A ground-state bootstrap for the quantum East model

Each site n ∈ ℤ has a spin ½, with Pauli matrices Xₙ, Yₙ, Zₙ, and

H = Σₙ [−Xₙ + ZₙXₙ₊₁ − 0.75 Zₙ].

Without a trial state, bound ⟨Xₙ⟩ and the energy per site, e, in every translation-invariant ground state.

Bounds are rounded outwards (lower ones down, upper ones up). Widths and percentages come from the printed bounds.

A ground state is stationary and no local operator A can lower its energy, so ⟨[H, A]⟩ = 0 and ⟨A†[H, A]⟩ ≥ 0. Here

[H, Xₙ] = 2i(−0.75Yₙ + YₙXₙ₊₁),
[H, Yₙ] = 2i(0.75Xₙ − Zₙ + Zₙ₋₁Zₙ − XₙXₙ₊₁),
[H, Zₙ] = 2i(Yₙ − Zₙ₋₁Yₙ).

A semidefinite program over locally translation-invariant density matrices on three spins gives only ⟨Xₙ⟩ ≥ −1. Each line adds one equation, or the real part of one inequality, rescaled and with its strings translated to the origin. It was picked for its gain and brevity, from up to 12 violated ones tried at that step. Its value at the previous optimum and the program's new bound follow. Any last steps that gained almost nothing are left out.
- A = Y₁Y₂ + 2iY₁Z₂ − 2Z₁Z₂: ⟨52X₁ + 25Z₁ − 24X₁X₂ − 34Z₁X₂ − 8Z₁X₃ + 8Z₁X₂X₃⟩ ≥ 24 (was −76.00), and now ⟨Xₙ⟩ ≥ −0.354.
- A = 2Z₂ − iY₁Z₂ + Z₁Z₂: ⟨22X₁ + 3Z₁ − 12Z₁X₂ + 8Z₁Z₂⟩ ≥ 8 (was 4.56), and now ⟨Xₙ⟩ ≥ −0.255.
- A = X₁ + iY₁ − Z₁: ⟨19X₁ + 18Z₁ − 4X₁X₂ − 16Z₁X₂ − 4Z₁Z₂⟩ ≥ 14 (was 13.53), and now ⟨Xₙ⟩ ≥ −0.244.
- A = Y₁: ⟨3X₁ − 4Z₁ − 4X₁X₂ + 4Z₁Z₂⟩ = 0 (was −0.44), and now ⟨Xₙ⟩ ≥ −0.236.

Starting afresh from ⟨Xₙ⟩ ≤ 1:
- A = X₁Y₂: ⟨3X₁X₂ − 4X₁Z₂ − 3Y₁Y₂ − 4X₁X₂X₃⟩ = 0 (was −1.00), and now ⟨Xₙ⟩ ≤ 0.978.
- A = Z₁Y₂X₃: ⟨4Y₁Y₂X₃ + 3Z₁X₂X₃ − 3Z₁Y₂Y₃ − 4Z₁Z₂X₃⟩ = 0 (was −1.10), and now ⟨Xₙ⟩ ≤ 0.950.

Starting afresh from e ≤ 1.783:
- A = 2Y₁Y₂ + Z₁X₂ + 2iZ₁Y₂: ⟨96X₁ + 87Z₁ − 32X₁X₂ − 40X₁Z₂ − 88Z₁X₂ − 16X₁X₃ − 16Z₁Z₃ + 32X₁Z₂X₃ + 16Z₁X₂Z₃⟩ ≥ 44 (was −256.76), and now e ≤ 0.171.
- A = Y₂ + 2X₁Y₂ + 2iX₁Z₂: ⟨20X₁ + 39Z₁ + 16X₁X₂ + 12X₁Z₂ − 48Z₁X₂ − 16X₁Z₂X₃⟩ ≥ 32 (was −23.37), and now e ≤ −0.360.
- A = Z₂ + iX₁Y₂ − 2X₁Z₂: ⟨16X₁ + 9Z₁ − 8X₁X₂ − 10Z₁X₂⟩ ≥ 8 (was −2.76), and now e ≤ −0.493.

The state may be averaged over complex conjugation and over the Pauli strings that commute with H, which settles many equations. With the remaining ones that fit the window (for single strings A within it), and the inequalities of all A on k adjacent spins, the bounds are as follows. Widths are those of e, relative to the estimate |e| ≈ 1.03982 from the trial state below.

spins | k | equations | ⟨Xₙ⟩ | e | width / |e| | time
3 | 2 | 7 | −0.003 to 0.944 | −1.049 to −0.749 | 29% | 0.1 s
4 | 3 | 28 | 0.9356 to 0.9412 | −1.04034 to −1.03934 | 0.096% | 0.7 s
5 | 3 | 121 | 0.9398 to 0.9412 | −1.03984 to −1.03965 | 0.018% | 2 s
6 | 3 | 496 | 0.93997 to 0.94064 | −1.03984 to −1.03968 | 0.015% | 45 s

A matrix-product state of bond dimension 16 has ⟨Xₙ⟩ = 0.9406 and proves e ≤ −1.03982. On five spins:

conditions | ⟨Xₙ⟩
equations only | −0.727 to 0.9412
equations, k = 1 | −0.199 to 0.9412
equations, k = 2 | −0.002 to 0.9412
equations, k = 3 | 0.9398 to 0.9412
e ≤ −1.03982 only | 0.9375 to 0.9431
equations, k = 3, e ≤ −1.03982 | 0.94034 to 0.94068

The interval from commutators, of width 0.0014, is 4.0 times narrower than the one from the trial energy, of width 0.0056. Without a trial state, the best bounds are 0.93997 ≤ ⟨Xₙ⟩ ≤ 0.94064 and −1.03984 ≤ e ≤ −1.03968. They come from the first table's row for six spins. The programs' certificates are not printed.